Finite-size gap criteria for a 4-state chain with a matrix-product ground state

On an infinite chain with the states |0⟩, |1⟩, |2⟩, |3⟩, Ω has amplitudes ⋯A(s₁)A(s₂)⋯, where
A(0) = [[1,1], [1,1]]
A(1) = [[1,0], [2,−2]]
A(2) = [[2,−2], [−2,0]]
A(3) = [[1,−2], [−2,2]]
In H = Σhᵢ, each h projects 2 adjacent sites on the kernel of their density matrix in Ω. Bound the bulk gap Δ.

All bounds are rounded outwards (lower ones down, upper ones up). The percentage width comes from the printed bounds, as does the percentage after “at least”, which is rounded down.

The entries of A(s₁)A(s₂) give the 2-site states that occur in Ω:
(1,1): 2|00⟩ + 3|01⟩ − |03⟩ + |10⟩ + |11⟩ + 2|12⟩ + |13⟩ − 2|21⟩ + 8|22⟩ + 6|23⟩ − |30⟩ − 3|31⟩ + 6|32⟩ + 5|33⟩
(1,2): 2|00⟩ − 2|01⟩ − 2|02⟩ + |10⟩ − 2|12⟩ − 2|13⟩ + 4|21⟩ − 4|22⟩ − 8|23⟩ − |30⟩ + 4|31⟩ − 2|32⟩ − 6|33⟩
(2,1): 2|00⟩ + 3|01⟩ − |03⟩ − 2|11⟩ + 8|12⟩ + 6|13⟩ − 2|20⟩ − 2|21⟩ − 4|22⟩ − 2|23⟩ + 2|31⟩ − 8|32⟩ − 6|33⟩
(2,2): 2|00⟩ − 2|01⟩ − 2|02⟩ + 4|11⟩ − 4|12⟩ − 8|13⟩ − 2|20⟩ + 4|22⟩ + 4|23⟩ − 4|31⟩ + 4|32⟩ + 8|33⟩
They span 4 of 16 dimensions. Products of length 1 span all 2×2 matrices and 2 sites have exactly 4 zero-energy states. So on any longer stretch those differ only by their end indices, and Ω is the infinite chain's only one. The range of h is the orthogonal complement, spanned by these vectors:
|10⟩ + |30⟩
|00⟩ − |10⟩ + |20⟩ + |30⟩
|01⟩ + |03⟩ − |20⟩ − |22⟩ + |32⟩
|00⟩ + |02⟩ + 2|03⟩
|00⟩ + |02⟩ − |12⟩ − |21⟩ − |31⟩ − |33⟩
|01⟩ + |02⟩ + |03⟩ + |11⟩ − |23⟩ − |31⟩
|02⟩ − |10⟩ − |20⟩ + |22⟩ − |23⟩ + |30⟩
|00⟩ − |01⟩ + 2|02⟩ − |03⟩
|00⟩ − |01⟩ + |03⟩ + |11⟩ + |13⟩ − |21⟩ − |22⟩ + |32⟩
|01⟩ + |02⟩ + |03⟩ + |11⟩ − |13⟩ + |23⟩ + |31⟩ − |33⟩
|02⟩ + |11⟩ − |12⟩ + |13⟩ − |20⟩ + |21⟩ + |22⟩ − |32⟩
|01⟩ + |02⟩ − |03⟩ + |10⟩ − |12⟩ − |30⟩ + |31⟩ − |32⟩ + |33⟩

H² is H plus anticommutators, and only those of overlapping terms can be negative. Projectors obey {h₁,h₂} ≥ −c(h₁ + h₂), where c² is the largest eigenvalue x < 1 of h₁h₂. Its distinct blocks with such an x above 0:
On the 64 states connected to |000⟩ h₁ and h₂ have ranks 48 and 48; x = 0.451
So c ≤ 0.672: H² ≥ (1 − 2c)H has coefficient −0.344 and fails.

Finite-size criteria. Let εₘ be the least nonzero level of m consecutive terms. Here ε₄ ≥ 0.2080, so for weights wⱼ the translates of (Σwⱼhⱼ)² sum to at least ε₄(Σwⱼ)²H/4, by Cauchy–Schwarz. That sum counts the products of terms n apart with weight qₙ = Σwⱼwⱼ₊ₙ. Compared with q₁H², it lacks only products of commuting terms, which are ≥ 0, and h² = h bounds its excess.
Knabe's flat weights: w = (1, 1, 1, 1), q = (4, 3, 2, 1), so 3H² + H ≥ (4²/4)·0.2080H, which is empty unless ε₄ > 1/4.
Gosset and Mozgunov's j(m + 1 − j): w = (2, 3, 3, 2), q = (26, 21, 12, 4), so 21H² + 5H ≥ (10²/4)·0.2080H, and Δ ≥ 1/105.

The transfer map E(X) = ΣA(s)XA(s)ᵀ is [[7,−5,−5,9], [−3,1,9,−3], [−3,9,1,−3], [13,−7,−7,9]] on X₁₁,X₁₂,X₂₁,X₂₂. From (x + 8)(x − 24)(x² − 2x − 14) = 0 its top eigenvalue is λ = 24, with left eigenvector L = [[28,−23], [−23,26]] and right R = [[6,−3], [−3,8]]. The next in modulus is −8, so the correlation length is 0.910.

One site has density matrix [[64,3,−38,−23], [3,1420,−1996,−2756], [−38,−1996,4520,5064], [−23,−2756,5064,6332]]/12336. A single mode Σₓe^(ikx)(Oₓ − ⟨O⟩)Ω is orthogonal to Ω, so Δ is at most its energy f/S, where f and S are the Fourier sums over all x of ⟨O₀†HOₓ⟩ and of the connected Cₓ = ⟨O₀†Oₓ⟩. Cₓ and S come from unrounded values. The 9 best distinct bounds from the |s⟩⟨t|, with k the best multiple of π/2 or π/3 for each O:
O | ⟨O⟩ | C₀, C₁, C₂ | f | k | S | Δ ≤
|0⟩⟨0| | 4/771 | 0.00516, 0.000838, 0.000171 | 0.00777 + 0.000407 cos k | 0 | 0.00727 | 1.13
|1⟩⟨1| | 0.115 | 0.102, 0.00861, −0.000709 | 0.127 + 0.0135 cos k | 0 | 0.118 | 1.20
|1⟩⟨2| | −0.162 | 0.340, −0.0189, 0.00942 | 0.3886 + 0.04786 cos k | π | 0.4048 | 0.842
|1⟩⟨3| | −0.223 | 0.463, 0.0105, 0.000378 | 0.543 + 0.0999 cos k | π | 0.445 | 0.996
|2⟩⟨0| | −19/6168 | 0.00518, 0.000193, 0.0000558 | 0.00759 + 0.000120 cos k | 0 | 0.00569 | 1.36
|2⟩⟨1| | −0.162 | 0.0889, −0.0189, 0.00942 | 0.07616 − 0.001126 cos k | π | 0.1535 | 0.504
|2⟩⟨2| | 0.366 | 0.232, 0.0325, −0.00398 | 0.2252 + 0.05986 cos k | π/2 | 0.2400 | 0.939
|2⟩⟨3| | 211/514 | 0.345, −0.00889, 0.00915 | 0.299 + 0.0682 cos k | π | 0.388 | 0.595
|3⟩⟨2| | 211/514 | 0.198, −0.00889, 0.00915 | 0.283 + 0.0296 cos k | π | 0.241 | 1.06
Optimizing a plane wave of one tensor B that replaces the A's on 1, 2, 3, 4 sites (12, 48, 192, 768 parameters, 3 s) gives Δ ≤ 0.1520, 0.1515, 0.1514, 0.1514 at k = π.

The lower bounds from each length follow, except Knabe's, which is never positive. A semidefinite program also finds a γ for which H² − γH splits into positive m-term pieces and positive distant products, so Δ ≥ γ.
m | largest matrix | εₘ ≥ | Gosset–Mozgunov | unknowns in the program | γ | seconds
2 | 64 | 0.3283 | none | 78 | 0.0447 | 0.06
3 | 256 | 0.2438 | none | 1830 | 0.1446 | 5
4 | 1024 | 0.2080 | 1/105 | – | not run | 1

So 0.1446 ≤ Δ ≤ 0.1514, a width of 4.5% of the upper bound. The level ε₄ exceeds Δ by at least 37%.

Multiplying A(2) by t and rebuilding h gives these brackets, from γ on 3 terms and B on 3 sites:
t | correlation length | Δ
1/3 | 0.779 | 0.0582 to 0.226
1/2 | 0.783 | 0.155 to 0.218
1 | 0.910 | 0.144 to 0.152
2 | 1.02 | 0.0583 to 0.0743
3 | 1.04 | 0.0311 to 0.0524